A four-state model of the dipole moment μ_z of NH₂BHNHBH₂, bounded by hand

B₂H₆N₂ is the planar all-trans zigzag NH₂–BH–NH–BH₂, numbered 1 to 4 in that order. Its chain bonds lie in the yz plane at ±30° to +y, with the even atoms towards +z, and all its angles are 120°. It has N1–B2 = 1.41, B2–N3 = 1.45, N3–B4 = 1.41, N–H = 1.01 and B–H = 1.19 Å. Take the Coulomb Hamiltonian Ĥ of 4 π electrons (26 more are frozen) in 4 orbitals: π₁² π₂² of Hartree–Fock (RHF) in cc-pVDZ, and the 2 virtual π combinations closest to the STO-3G space. A is the dipole moment μ_z, Σqz over all charges q, about the centre of nuclear charge (in D).

Keep only the RHF determinant Φ and the normalized parts π₁² → π₄² of ĤΦ, π₁ → π₄ of AΦ and π₂² → π₄² of ĤΦ. In that order, rounding defines a finite model. With rows separated by semicolons, the energy above Φ's, in 0.01 Eh, is
H = [0, 6, 0, 5; 6, 117, −7, 17; 0, −7, 60, −11; 5, 17, −11, 113],
and A = −1.798 + 0.1B, with
B = [0, 0, 20, 0; 0, −41, 20, 0; 20, 20, −21, 0; 0, 0, 0, −48].
Enclose ⟨B⟩ in the lowest eigenvector ψ of H, whose eigenvalue is E₀. Bounds are rounded outwards.

The bounds on s² and 2sΔ, and the second proof's energy U, are rounded up before they are used. Widths and the percentage come from the printed numbers.

Without its first row and column, H has Gershgorin discs that start at 117 − 7 − 17 = 93, 60 − 7 − 11 = 42 and 113 − 17 − 11 = 85. By interlacing, its second eigenvalue is at least β = 42. The discs of B give −61 ≤ B ≤ 20. A trial vector with mean energy U and variance σ² is within an angle of ψ whose sine s obeys s² ≤ σ²/(σ² + (β − U)²). If B has mean b and variance Δ² in it, splitting ψ along and across it gives b − 2sΔ − s²(b + 61) ≤ ⟨B⟩ ≤ b + 2sΔ + s²(20 − b).

Φ itself has U = b = 0, σ² = 6² + 5² = 61 and Δ² = 20² = 400. So s² ≤ 61/(61 + 42²) ≈ 0.0335, 2sΔ ≤ 7.33, and ⟨B⟩ lies in [−10, 8].

First-order perturbation theory gives (1, −6/117, 0/60, −5/113), and 20 times that rounds to v = (20, −1, 0, −1). Then v·v = 402, Hv = (−11, −14, 18, −30) and Bv = (0, 41, 380, 48), so U = −176/402 ≈ −0.43781, σ² = 1541/402 − U² ≈ 3.6417, b = −89/402 ≈ −0.221 and Δ² = 148385/402 − b² ≈ 369.1. So s² ≤ 3.6417/(3.6417 + 42.438²) ≈ 0.00202, 2sΔ ≤ 1.73, and ⟨B⟩ lies in [−2.1, 1.6].

Correcting each entry but the first by its residual over H_ii − U gives (20, −1 + 14.4/117.4, −18/60.4, −1 + 30.4/113.4), and 5 times that rounds to v = (100, −4, −1, −4). Then v·v = 10033, Hv = (−44, 71, 12, −9) and Bv = (−20, 144, 1941, 192), so U = −4660/10033 ≈ −0.464467, σ² = 7202/10033 − U² ≈ 0.50210, b = −5285/10033 ≈ −0.527 and Δ² = 3825481/10033 − b² ≈ 381.0. So s² ≤ 0.50210/(0.50210 + 42.464²) ≈ 0.000279, 2sΔ ≤ 0.653, and ⟨B⟩ lies in [−1.2, 0.2].

A second proof needs no gap. If H + λB − L is positive, its mean in ψ gives λ⟨B⟩ ≥ L − E₀ ≥ L − U, with U = −0.4644 from the last v. Each L is just under the lowest eigenvalue of H + λB, found numerically, at the best of 12 round λ of each sign. For λ = 0.02 and L = −0.4845 that matrix is [0.4845, 6, 0.4, 5; 6, 116.6645, −6.6, 17; 0.4, −6.6, 60.0645, −11; 5, 17, −11, 112.5245]. Eliminating from the last row up, exactly but shown rounded, leaves [0.26233, 5.24461, 0.88878; 5.24461, 114.09617, −4.93814; 0.88878, −4.93814, 58.98918], then [0.24893, 5.31901; 5.31901, 113.68279], and finally 0.24893 − 5.31901²/113.68279 ≈ 7×10⁻⁵. All pivots are positive, so ⟨B⟩ ≥ (−0.4845 + 0.4644)/0.02 = −1.005.

For λ = −0.02 and L = −0.4593 that matrix is [0.4593, 6, −0.4, 5; 6, 118.2793, −7.4, 17; −0.4, −7.4, 60.8793, −11; 5, 17, −11, 114.4193]. Eliminating from the last row up, exactly but shown rounded, leaves [0.24081, 5.25712, 0.08069; 5.25712, 115.7535, −5.76566; 0.08069, −5.76566, 59.82179], then [0.2407, 5.2649; 5.2649, 115.1978], and finally 0.2407 − 5.2649²/115.1978 ≈ 7×10⁻⁵. All pivots are positive, so ⟨B⟩ ≤ (−0.4593 + 0.4644)/(−0.02) = −0.255.

The second proof's interval is 1.9 times narrower than the first proof's best. Together they put ⟨B⟩ in [−1.005, −0.255], and this model's ⟨A⟩ in [−1.8985, −1.8235] D. Diagonalization (uncertified) gives E₀ = −0.4692, a second eigenvalue of 57.6 against β = 42, and ⟨B⟩ = −0.629, of whose size the width is 119%. With all ¹A′ states of these orbitals, ⟨A⟩ would be −1.98; the bounds cover neither the truncation nor the rounding.